Effective mass along ∇x from the ground state's density, in a rectangular lattice with plane group pg

In the infinite continuum, H = −∇² + (∇²√ρ)/√ρ has ground state √ρ, where

ρ = 1 + 0.35 C₁ − 0.4 C₂ − 0.3 C₃
C₁ = cos x
C₂ = sin x sin y
C₃ = sin 2y

The coordinates are the phases of the reciprocal basis vectors, in which ∇² = ∂x² + 0.5∂y². For small k along ∇x the lowest band is φ|k|². Bound φ = m/m*, which is also a mean-field condensate's superfluid fraction at this density.

Bounds are rounded outwards (lower ones down, upper ones up). Percentages come from the printed numbers.

For periodic u, the state √ρ exp(iκ(x + u)) has energy κ²J, where J = ⟨ρ|∇(x + u)|²⟩ is a mean over the cell. The best u is exact to order κ², so φ = min J. Subdividing the cell proves 0.23 ≤ ρ ≤ 1.77, so φ ≥ 0.23. By Cauchy–Schwarz, any conserved current also gives a lower bound. A uniform one gives φ ≥ 1/⟨1/ρ⟩ ≥ 0.81, and straight streamlines (Leggett) the mean of each line's harmonic mean, φ ≥ 0.88. At fixed x, ρ averages to 1 + 0.35 cos x, so the best u(x) gives the harmonic mean of that, φ ≤ 0.937.

Any u has a residual r = ∇·ρ∇(x + u), and correcting it would lower J by exactly ⟨r (−∇·ρ∇)⁻¹ r⟩. Replacing ρ there by its extremes puts the minimum between J − R/0.23 and J − R/1.77, where R = ⟨r (−∇²)⁻¹ r⟩. These nine waves are needed, with −∇²f = tf:

wave | t | mean square
f₁ = sin x | 1 | 1/2
f₂ = cos x sin y | 1.5 | 1/4
f₃ = sin y | 0.5 | 1/2
f₄ = cos x cos y | 1.5 | 1/4
f₅ = sin x sin 2y | 3 | 1/4
f₆ = sin 2x | 4 | 1/2
f₇ = cos 2x sin y | 4.5 | 1/4
f₈ = cos x cos 3y | 5.5 | 1/4
f₉ = sin 2x cos 2y | 6 | 1/4

∇x·∇C₁ = −f₁, ∇x·∇C₂ = f₂ and ∇x·∇C₃ = 0. So u = 0 has r = −0.35 f₁ − 0.4 f₂ and R = 0.35²×(1/2)/1 + 0.4²×(1/4)/1.5 ≈ 0.08792, giving 0.617 ≤ φ ≤ 0.951, which gains nothing from below. Next vary u in f₁ and f₂.

−∇·(C₁∇f₁) = f₆
−∇·(C₂∇f₁) = −f₇
−∇·(C₃∇f₁) = f₅
−∇·(C₁∇f₂) = (1/4) f₃ + (5/4) f₇
−∇·(C₂∇f₂) = (1/2) f₆ − (3/4) f₉
−∇·(C₃∇f₂) = (1/4) f₄ − (5/4) f₈

With coefficients c₁ and c₂, J = 1 + 0.35 c₁ + 0.2 c₂ + 0.5 c₁² + 0.375 c₂². Near its minimum, u = −0.35 f₁ − 0.27 f₂ has J ≈ 0.9121 and
r = 0.005 f₂ + 0.023625 f₃ − 0.02025 f₄ − 0.105 f₅ + 0.0685 f₆ + 0.258125 f₇ + 0.10125 f₈ + 0.081 f₉.
Then R ≈ 0.00658 (its largest parts being 56% from f₇, 14% from f₅ and 8.9% from f₆), so 0.883 ≤ φ ≤ 0.909. The best u has the symmetry of ∇x·∇ρ, and all such waves up to a cutoff give:

symmetrized waves in u | J ≤ | φ ≥ | φ ≤ | width/(1 − φ) | time
5 with t ≤ 1.5 | 0.912 | 0.885 | 0.909 | 25% | 0.7 ms
12 with t ≤ 4.5 | 0.9057 | 0.8996 | 0.9050 | 5.6% | 0.8 ms
27 with t ≤ 12 | 0.90403 | 0.90351 | 0.90396 | 0.47% | 0.9 ms
63 with t ≤ 27 | 0.903860 | 0.903835 | 0.903857 | 0.023% | 5 ms
139 with t ≤ 61.5 | 0.90385129 | 0.90385101 | 0.90385125 | 0.00025% | 2 ms

So 1.10637674 ≤ m*/m ≤ 1.10637704. Second order in ρ − 1 gives 1 − 0.08792, which is provably too high, by about 8.6% of 1 − φ. Along ∇y, φ lies in [0.9346, 0.9347], so that direction is lighter.

Changing the modulation gives:

ρ | second order | certified φ
1 + 0.175 C₁ − 0.2 C₂ − 0.15 C₃ | 0.9780 | [0.9775, 0.9776]
1 − 0.4 C₂ − 0.3 C₃ | 0.9733 | [0.9720, 0.9721]
1 + 0.35 C₁ − 0.3 C₃ | 0.9388 | [0.9355, 0.9356]
1 + 0.35 C₁ − 0.4 C₂ | 0.9121 | [0.9063, 0.9064]